Delsarte–Yudin bounds for 200 particles on the sphere S¹¹ with the Gaussian core exp(−3r²)

N = 200 classical particles lie on the unit sphere in ℝ¹², and r is the chord between two. The energy E sums exp(−3r²) over all 19900 pairs, and E₀ is its minimum.

Bounds are rounded outwards (lower ones down, upper ones up). Gaps come from the printed bounds.

With t = x·y = 1 − r²/2, a pair has f(t) = exp(6t − 6). The zonal polynomials of S¹¹ are P₁ = t, P₂ = (12t² − 1)/11, P₃ = (14t³ − 3t)/11, P₄ = (224t⁴ − 84t² + 3)/143, P₅ = (288t⁵ − 160t³ + 15t)/143, P₆ = (384t⁶ − 288t⁴ + 48t² − 1)/143, … By the addition theorem, each structure factor S_k = 1 + (1/100) Σ_pairs P_k(t) is a sum of squares. For h = Σ c_k P_k,
E = 20000 c₀ − 100 h(1) + Σ_pairs (f − h) + 100 Σ_(k≥1) c_k S_k,
so E₀ ≥ 20000 c₀ − 100 h(1) if h ≤ f and c₁, c₂, … ≥ 0.

Where should h touch f? The uniform moments are ⟨t^j⟩ = 0, 1/12, 0, 1/56, 0, 5/896, … If S₁ to S_m vanished, a particle's 199 partners would have Σ t^j = 200⟨t^j⟩ − 1 = −1, 47/3, −1, 18/7, −1, 13/112, … up to j = m. Rule m, the Gauss or Radau quadrature for these sums, puts w partners at each root t of a polynomial. As f's derivatives are nonnegative, its Hermite interpolant there is an h ≤ f. Each has c_k ≥ 0, and proves E₀ ≥ 100 Σ w f. The last column is the rule's own 1 + Σ w P_(m+1)(t), which no real configuration can make negative. All entries are calculated from the unrounded t and w.
m | polynomial | t (w) | f(t) | lower bound | S_(m+1)
1 | 199t + 1 | −0.005 (199) | 0.002405 | 47.8 | −17
2 | (t + 1)(27t − 2) | −1 (14.66), 2/27 (184.34) | 6.144×10⁻⁶, 0.003866 | 71.2 | −17
3 | 51t² + 3t − 4 | −0.311 (90.88), 0.252 (108.12) | 0.0003835, 0.01126 | 125.1 | −2.0
4 | (t + 1)(28t² − t − 2) | −1 (1.54), −1/4 (104.3), 2/7 (93.16) | 6.144×10⁻⁶, 0.0005531, 0.01376 | 133.99 | −0.94
5 | 70t³ + 42t² − 9t − 3 | −0.696 (7.17), −0.205 (106.29), 0.301 (85.55) | 3.802×10⁻⁵, 0.0007263, 0.01507 | 136.68 | 2.1
At m = 6, the rule has a root outside (−1, 1). Rule 5 has S₇ = 1.7, S₈ = 0.35, S₉ = 0.79, S₁₀ = 1.2, S₁₁ = 1.1, and nothing negative up to k = 20, so by duality those degrees add nothing.

For an explicit h of degree 5, round the nodes to −0.7, −0.7, −0.2, −0.2, 0.3, 0.3 (doubled where h is tangent). Calculated unrounded and shown to 6 decimals, f's divided differences are
order 0: 0.000037, 0.000037, 0.000747, 0.000747, 0.014996, 0.014996
order 1: 0.000223, 0.001419, 0.00448, 0.028498, 0.089973
order 2: 0.002392, 0.006121, 0.048037, 0.122951
order 3: 0.007459, 0.041916, 0.149828
order 4: 0.034456, 0.107912
order 5: 0.073456
h = 0.000037 + 0.000223(t + 0.7) + 0.002392(t + 0.7)² + 0.007459(t + 0.7)²(t + 0.2) + 0.034456(t + 0.7)²(t + 0.2)² + 0.073456(t + 0.7)²(t + 0.2)²(t − 0.3)
= 0.00234 + 0.013884t + 0.046375t² + 0.109881t³ + 0.144641t⁴ + 0.073456t⁵
= 0.008787 + 0.042349 P₁ + 0.09223 P₂ + 0.1184 P₃ + 0.092338 P₄ + 0.036473 P₅.
Here f − h = (t + 0.7)²(t + 0.2)²(t − 0.3)² f⁽⁶⁾(ξ)/720 ≥ 0, h(1) = 0.390577 and E₀ ≥ 136.6.

The best of 193 numerical descents has, numerically, 100 kinds of site, with t from −1 to 0.475. Its verified energy gives 136.68 ≤ E₀ ≤ 139.35. Random positions average 194.10, so the correlation energy (the amount that the upper bound saves) is 54.75. Relative to the correlation energy, the gap is 167% at degree 1, 124% at 2, 26% at 3, 9.8% at 4 and 4.9% at 5.

Of the remaining gap of 2.67, Σ (f − h) supplies 88.1% (all shares are uncertified, and from unrounded values). Here the trial's pairs are assigned to the relaxed optimum's nearest shell in t:
r | partners, relaxed | partners, trial | share of gap
1.182 | 85.5 | 92.14 | 52.3%
1.552 | 106 | 105.54 | 20.9%
1.842 | 7.17 | 1.32 | 14.9%
The S_k supply 11.9%. Forbidding P_k at degree 5 adds the last column to the relative gap. A 0 means zero within the solvers' tolerance.
k | c_k | relaxed S_k | trial S_k | share of gap | loss
1 | 0.0423 | 0 | 0 | 0% | 240%
2 | 0.0923 | 0 | 0.00032 | 0.1% | 162%
3 | 0.118 | 0 | 0 | 0% | 106%
4 | 0.0922 | 0 | 0.034 | 11.8% | 21%
5 | 0.0364 | 0 | 0 | 0% | 4.9%